4-state Potts model on the kagome lattice, with J₁, J₂, J₃, J₃′ and J₄

The infinite kagome lattice consists of the integer points (x, y) with x and y not both even, with metric R² = x² + xy + y². Each site has one of 4 colours s, and H = Σ J δ(sᵢ, sⱼ), counting each pair once, with couplings labelled by symmetry class.

class | R² | example | pairs per site
1 | 1 | (1,0) to (0,1) | 2
2 | 3 | (−1,0) to (0,1) | 2
3 | 4 | (0,1) to (2,1), a site at its midpoint | 2
3′ | 4 | (−1,0) to (1,0), no site at its midpoint | 1
4 | 7 | (3,0) to (0,1) | 4

Bound the ground-state energy per site, E₀, for (J₁, J₂, J₃, J₃′, J₄) = (6, 3, 2, −3, −5), (10, 3, 1, −1, −1), (4, 2, 4, −3, 2), (8, 1, 2, −1, 1), (−4, 3, 3, 1, −3) and (−3, 1, 1, 1, 1).

With spatial averages P = ⟨δ(sᵢ, sⱼ)⟩, the energy per site is E = 2J₁P₁ + 2J₂P₂ + 2J₃P₃ + J₃′P₃′ + 4J₄P₄. An inequality that holds in every state of a small cluster can be averaged over all the cluster's symmetry images. That makes it a linear constraint on these moments in any configuration, periodic or not. Below, a, b, c, … are the values on a cluster's sites, in order, and brackets give the classes of their pairs. Each step adds a constraint that the last optimum violates, and minimizes E again. The steps were picked from a wider search, with the final certificate known.

For (6, 3, 2, −3, −5), E = 12P₁ + 6P₂ + 4P₃ − 3P₃′ − 20P₄. Term by term, E ≥ −23 at the moments (P₁, P₂, P₃, P₃′, P₄) = (0, 0, 0, 1, 1).
On the triangle a (−1,−1), b (1,0), c (0,1) [bc in class 1; ab, ac in 4], weights −1, 1, 1 give ⟨Σ N²⟩ = 3 + 2P₁ − 4P₄ ≥ 1, or L₁ = 1 + P₁ − 2P₄ ≥ 0. Here N is the total weight of the sites of one colour, and 4 integers with a given sum have the least Σ N² when as equal as possible. It was −1 at the last optimum; now linear programming gives E ≥ −13 at (0, 0, 0, 1, 1/2).
On the triangle a (1,0), b (3,0), c (0,1) [ac in 1; ab in 3′; bc in 4], weights 1, −1, 1 give ⟨Σ N²⟩ = 3 + 2P₁ − 2P₃′ − 2P₄ ≥ 1, or L₂ = 1 + P₁ − P₃′ − P₄ ≥ 0. It was −1/2; now E ≥ −23/2 at (0, 0, 0, 1/2, 1/2).
On a (1,−1), b (1,0), c (3,0), d (0,1) [ab, bd in 1; ad in 2; bc in 3′; ac, cd in 4], weights 1, 1, −1, 1 give ⟨Σ N²⟩ = 4 + 4P₁ + 2P₂ − 2P₃′ − 4P₄ ≥ 1+1, or L₃ = 1 + 2P₁ + P₂ − P₃′ − 2P₄ ≥ 0. It was −1/2; now E ≥ −11 at (1, 0, 0, 1, 1).
On (1,−1), (3,0), (0,1) [ac in 2; ab, bc in 4], weights 1, −1, 1 give ⟨Σ N²⟩ = 3 + 2P₂ − 4P₄ ≥ 1, or L₄ = 1 + P₂ − 2P₄ ≥ 0. It was −1; now E ≥ −10 at (0, 0, 0, 0, 1/2).
On a (1,0), b (0,1), c (1,1), d (2,1), e (1,2) [ab, ac, bc, cd, ce, de in 1; ad, be in 2; ae, bd in 3], unit weights give ⟨Σ N²⟩ = 5 + 12P₁ + 4P₂ + 4P₃ ≥ 4+1+1+1, or L₅ = −1 + 6P₁ + 2P₂ + 2P₃ ≥ 0. It was −1; now E ≥ −39/4 at (1/8, 1/8, 0, 1/4, 9/16).
The certificate is E + 39/4 = (9/2)L₁ + 3L₃ + (5/2)L₄ + (1/4)L₅ + (7/2)P₃, in which no term is negative. From above, a search of periodic cells suggests colour 1 where 2x − y ≡ 0, 1, 7, 8, 15, 22, 29 mod 36; colour 2 for 3, 10, 17, 24, 25, 31, 32; colour 3 for 5, 12, 13, 19, 20, 27, 34; otherwise colour 4 (54-site cell). Per cell 18 of 108, 18 of 108, 12 of 108, 9 of 54 and 126 of 216 pairs are alike, and the moments are (1/6, 1/6, 1/9, 1/6, 7/12), so −39/4 ≤ E₀ ≤ −157/18. The gap, 3·(1/6) + (1/4)·(5/9) + (7/2)·(1/9) = 37/36, comes from L₃ = 1/6, L₅ = 5/9 and P₃ = 1/9. The search did not close it.
Relative to the ordering energy (a uniformly random configuration’s energy minus this one’s), −1/4 + 157/18 = 305/36, the gap went 169%, 50%, 33%, 27%, 15%, 12%, and dropping one constraint widens it to 62% (L₁), 23% (L₃), 27% (L₄) or 15% (L₅). The simpler choice of colour 1 where 2x − y ≡ 0 mod 7; colour 2 for 1, 4; colour 3 for 2, 5; otherwise colour 4 (21-site √7×√7 cell) has moments (1/7, 1/7, 1/7, 1/7, 4/7), so the certificate's nonzero terms are L₃ = 1/7, L₅ = 3/7 and P₃ = 1/7, and it lies 3·(1/7) + (1/4)·(3/7) + (7/2)·(1/7) = 29/28 above the lower bound.

For (10, 3, 1, −1, −1), E = 20P₁ + 6P₂ + 2P₃ − P₃′ − 4P₄. With L₁ to L₅, E ≥ −1 at (0, 0, 1/2, 0, 1/2).
On a (−1,−1), b (1,−1), c (1,0), d (−2,1), e (0,1) [bc, ce in 1; ad, be in 2; ab, de in 3; ac, ae, bd, cd in 4], weights −1, 1, 1, −1, 1 give ⟨Σ N²⟩ = 5 + 4P₁ + 4P₂ − 4P₃ − 8P₄ ≥ 1, or L₆ = 1 + P₁ + P₂ − P₃ − 2P₄ ≥ 0. It was −1/2; now E ≥ −1/2 at (0, 0, 1/2, 1/2, 1/4).
On the regular hexagon a (0,−1), b (1,−1), c (−1,0), d (1,0), e (−1,1), f (0,1) [ab, ac, bd, ce, df, ef in 1; ad, ae, bc, bf, cf, de in 2; af, be, cd in 3′], unit weights give ⟨Σ N²⟩ = 6 + 12P₁ + 12P₂ + 6P₃′ ≥ 4+4+1+1, or L₇ = −2 + 6P₁ + 6P₂ + 3P₃′ ≥ 0. It was −1/2; now E ≥ −1/3 at (0, 0, 1/2, 2/3, 1/6).
The certificate is E + 1/3 = 2L₃ + L₅ + (1/3)L₇ + 8P₁. Take colour 1 where 3x + y ≡ 1 mod 6; colour 2 for 5; colour 3 for 3; otherwise colour 4 (9-site cell). Per cell 0 of 18, 0 of 18, 9 of 18, 6 of 9 and 6 of 36 pairs are alike, which matches the optimum, so E₀ = −1/3.
Relative to the ordering energy, 23/4 + 1/3 = 73/12, the gap went 11%, 2.7%, 0, and dropping one constraint reopens it to 6.8% (L₃), 16% (L₅) or 2.7% (L₇). For general couplings the multipliers are −2J₄ on L₃, J₃ on L₅, (J₃′ − 2J₄)/3 on L₇, 2J₁ − 6J₃ − 2J₃′ + 8J₄ on P₁ and 2J₂ − 2J₃ − 2J₃′ + 6J₄ on P₂. Varying J₂ alone, the proof holds for J₂ ≥ 3.

For (4, 2, 4, −3, 2), E = 8P₁ + 4P₂ + 8P₃ − 3P₃′ + 8P₄. With L₁ to L₇, E ≥ −5/3 at (1/6, 0, 0, 1, 0).
On the sites of L₆, unit weights give ⟨Σ N²⟩ = 5 + 4P₁ + 4P₂ + 4P₃ + 8P₄ ≥ 4+1+1+1, or L₈ = −1 + 2P₁ + 2P₂ + 2P₃ + 4P₄ ≥ 0. It was −2/3; now E ≥ −1 at (0, 1/2, 0, 1, 0).
On (−1,0), (1,0), (0,1) [bc in 1; ac in 2; ab in 3′], weights −1, 1, 1 give ⟨Σ N²⟩ = 3 + 2P₁ − 2P₂ − 2P₃′ ≥ 1, or L₉ = 1 + P₁ − P₂ − P₃′ ≥ 0. It was −1/2; now E ≥ −1/2 at (1/8, 1/8, 0, 1, 1/8).
On a (2,−1), b (1,0), c (−1,1), d (0,1), e (1,1), f (1,2) [ab, bd, be, cd, de, ef in 1; ae, bc, df in 2; ad, bf, ce in 3; ac, af, cf in 4], unit weights give ⟨Σ N²⟩ = 6 + 12P₁ + 6P₂ + 6P₃ + 6P₄ ≥ 4+4+1+1, or L₁₀ = −2 + 6P₁ + 3P₂ + 3P₃ + 3P₄ ≥ 0. It was −1/2; now E ≥ −1/6 at (5/24, 5/24, 0, 1, 1/24).
On the sites of L₂, weights −1, 1, 1 give ⟨Σ N²⟩ = 3 − 2P₁ − 2P₃′ + 2P₄ ≥ 1, or L₁₁ = 1 − P₁ − P₃′ + P₄ ≥ 0. It was −1/6; now E ≥ 1/6 at (1/6, 1/3, 0, 5/6, 0).
On the parallelogram a (1,0), b (3,0), c (0,1), d (2,1) [ac, bd in 1; ad in 2; cd in 3; ab in 3′; bc in 4], weights −1, 1, 1, 1 give ⟨Σ N²⟩ = 4 − 2P₂ + 2P₃ − 2P₃′ + 2P₄ ≥ 1+1, or L₁₂ = 1 − P₂ + P₃ − P₃′ + P₄ ≥ 0. It was −1/6; now E ≥ 1/3 at (1/6, 1/6, 0, 1, 1/6).
The certificate is E − 1/3 = (5/3)L₁₀ + 2L₁₁ + L₁₂ + 2P₃. Take colour 1 at (0,1), (0,3); colour 2 at (1,0), (3,0); colour 3 at (2,1), (3,1), (1,3), (2,3); otherwise colour 4, with periods (4,0), (0,4) (12-site 2×2 cell). Per cell 4 of 24, 4 of 24, 0 of 24, 12 of 12 and 8 of 48 pairs are alike, which matches the optimum, so E₀ = 1/3.
Relative to the ordering energy, 25/4 − 1/3 = 71/12, the gap went 34%, 23%, 14%, 8.5%, 2.8%, 0, and dropping one constraint reopens it to 14% (L₁₀), 5.6% (L₁₁) or 2.8% (L₁₂). For general couplings the multipliers are (J₁ + J₂ − 2J₃′ − 6J₄)/2 on L₉, (J₁ + J₂ + 2J₄)/6 on L₁₀, (3J₂ − J₁ − 2J₃′ − 2J₄)/2 on L₁₁, J₃′ + 4J₄ − 2J₂ on L₁₂ and (3J₂ + 4J₃ − J₁ − 2J₃′ − 10J₄)/2 on P₃. Varying J₂ alone, the proof holds for 2 ≤ J₂ ≤ 5/2.

For (8, 1, 2, −1, 1), E = 16P₁ + 2P₂ + 4P₃ − P₃′ + 4P₄. With L₁ to L₁₂, E ≥ 1 at (0, 2/3, 0, 1/3, 0).
The certificate is E − 1 = L₉ + L₁₀ + 9P₁ + P₃ + P₄. Take colour 1 where x − y ≡ 0, 4, 8 mod 12; colour 2 for 1, 7, 10; colour 3 for 3, 6, 9; otherwise colour 4 (18-site cell). Per cell 0 of 36, 24 of 36, 0 of 36, 3 of 18 and 0 of 72 pairs are alike, and the moments are (0, 2/3, 0, 1/6, 0), so 1 ≤ E₀ ≤ 7/6. The gap, 1/6, comes from L₉ = 1/6. The search did not close it.
Relative to the ordering energy, 25/4 − 7/6 = 61/12, the gap is 3.3%, and dropping one constraint widens it to 13% (L₁₀). Dropping just L₉ costs nothing. The simpler choice of colour 1 where 2x + y ≡ 0, 2 mod 6; colour 2 for 3; colour 3 for 5; otherwise colour 4 (9-site √3×√3 cell) has moments (0, 5/9, 1/9, 1/9, 0), so the certificate's nonzero terms are L₉ = 1/3 and P₃ = 1/9, and it lies 1/3 + 1/9 = 4/9 above the lower bound.

For (−4, 3, 3, 1, −3), E = −8P₁ + 6P₂ + 6P₃ + P₃′ − 12P₄. With L₁ to L₁₂, E ≥ −14 at (1, 0, 0, 0, 1/2).
On (0,1), (1,1), (2,1) [ab, bc in 1; ac in 3], weights 1, −1, 1 give ⟨Σ N²⟩ = 3 − 4P₁ + 2P₃ ≥ 1, or L₁₃ = 1 − 2P₁ + P₃ ≥ 0. It was −1; now E ≥ −10 at (1/2, 0, 0, 0, 1/2).
The certificate is E + 10 = 6L₄ + 4L₁₃ + 2P₃ + P₃′. Take colour 1 at (1,0), (0,1), (1,1); colour 2 at (3,0), (2,1), (3,1); otherwise colour 3, with periods (2,2), (−2,4) (9-site √3×√3 cell). Per cell 9 of 18, 0 of 18, 0 of 18, 0 of 9 and 18 of 36 pairs are alike, which matches the optimum, so E₀ = −10.
Relative to the ordering energy, −7/4 + 10 = 33/4, the gap went 48%, 0, and dropping one constraint reopens it to 36% (L₄) or 48% (L₁₃). For general couplings the multipliers are −2J₄ on L₄, −J₁ on L₁₃, 2J₂ + 2J₄ on P₂, J₁ + 2J₃ on P₃ and J₃′ on P₃′. Varying J₂ alone, the proof holds for J₂ ≥ 3.

For (−3, 1, 1, 1, 1), E = −6P₁ + 2P₂ + 2P₃ + P₃′ + 4P₄. With L₁ to L₁₃, E ≥ −4 at (1, 0, 1, 0, 0).
On (1,0), (−1,1), (0,1) [ac, bc in 1; ab in 2], weights 1, 1, −1 give ⟨Σ N²⟩ = 3 − 4P₁ + 2P₂ ≥ 1, or L₁₄ = 1 − 2P₁ + P₂ ≥ 0. It was −1; now E ≥ −3 at (1/2, 0, 0, 0, 0).
The certificate is E + 3 = 2L₁₃ + L₁₄ + P₂ + P₃′ + 4P₄. Take colour 1 at (1,0), (0,1), (1,1); colour 2 at (3,0), (2,1), (3,1); colour 3 at (1,2), (0,3), (1,3); otherwise colour 4, with periods (4,0), (0,4) (12-site 2×2 cell). Per cell 12 of 24, 0 of 24, 0 of 24, 0 of 12 and 0 of 48 pairs are alike, which matches the optimum, so E₀ = −3.
Relative to the ordering energy, 3/4 + 3 = 15/4, the gap went 27%, 0, and dropping one constraint reopens it to 27% (L₁₃) or 27% (L₁₄). As P₃ = L₁₃ − L₁₄ + P₂, and P₃ ≥ 0 always, any configuration within ε of E₀ has 0 ≤ P₃ ≤ ε.

The searches whose results were kept took 2 s.